Sums of squares for a spin-½ chain of period two with XYY, XZX, YY and X terms

Each cell n ∈ ℤ has two spins ½, with Pauli matrices (Xₙ, Yₙ, Zₙ) and (X′ₙ, Y′ₙ, Z′ₙ), and

H = Σₙ [−X′ₙYₙ₊₁Y′ₙ₊₁ + 0.5 XₙZ′ₙXₙ₊₁ − 0.5 Y′ₙYₙ₊₁ − 1.5 Xₙ].

Bound the ground-state energy per cell, e, by writing H as a constant plus squares.

Bounds are rounded outwards (lower ones down, upper ones up), but values after ≈ are rounded to the nearest. Gaps come from the printed numbers.

Term by term, e ≥ −3.5. Anticommuting terms do better: (−X′₁Y₂Y′₂ − 0.5Y′₁Y₂ − 1.5X₂)² = 3.5, which leaves 0.5X₁Z′₁X₂, so e ≥ −√3.5 − 0.5 ≥ −2.371.

A square A†A has a nonnegative mean, and a Pauli string's lies in [−1, 1]. Write ≃ for equality once summed over translates.
A = 11 − 9X₂ − 3Y′₁Y₂ − 6X′₁Y₂Y′₂ has A†A = 247 − 198X₂ − 66Y′₁Y₂ − 132X′₁Y₂Y′₂ ≃ 247 − 198X₁ − 66Y′₁Y₂ − 132X′₁Y₂Y′₂.
The summand of H is then ≃ (1/132) A†A − 247/132 + (1/2) X₁Z′₁X₂, so e ≥ −247/132 − 1/2 = −313/132 ≈ −2.3712. That does no better than the anticommuting sets.

Matrix-product states of bond dimension χ give e ≤ −2.3151 (χ = 2), −2.32083 (χ = 4) and −2.32084 (χ = 8 to 32). The best product state found has −2.00000, which puts the correlation energy at about 0.32084. Gaps to −2.32084 below are fractions of that.

A semidefinite program finds the best squares built from all strings, of limited length, in a window of sites (ordered 1, 1′, 2, …), with leftover terms of H bounded by their size:

most factors | most sites spanned | window | strings | e ≥ | gap | time
1 | 1 | 4 | 13 | −3.082 | 237% | 0.02 s
1 | 1 | 12 | 37 | −3.082 | 237% | 0.03 s
2 | 2 | 4 | 40 | −2.369 | 15% | 0.04 s
2 | 2 | 10 | 112 | −2.333 | 3.8% | 0.8 s
2 | 3 | 6 | 100 | −2.3241 | 1.0% | 0.5 s
3 | 3 | 4 | 112 | −2.365 | 14% | 0.2 s
3 | 3 | 6 | 208 | −2.32181 | 0.30% | 5 s
2 | 3 | 10 | 184 | −2.3233 | 0.77% | 6 s

So −2.32181 ≤ e ≤ −2.32084. The lower bound comes from the row (3, 3, 6), by a separate certificate that is not printed. The row (2, 3, 6) falls from −2.3241 to −2.333 when the squares may not use ZₙY′ₙ anywhere, −2.3307 without X′ₙZₙ₊₁, −2.32821 without X′ₙYₙ₊₁, −2.3279 without YₙY′ₙ, −2.3268 without X′ₙXₙ₊₁, −2.3251 without Y′ₙ, −2.3248 without Xₙ and −2.3247 without YₙZ′ₙ. Other strings, which it uses no more than these, were not tested.

uncertified mean | best row's optimum | trial state
X′ₙYₙ₊₁Y′ₙ₊₁ | 0.438 | 0.435
XₙZ′ₙXₙ₊₁ | −0.975 | −0.975
Y′ₙYₙ₊₁ | 0.220 | 0.220
Xₙ | 0.857 | 0.859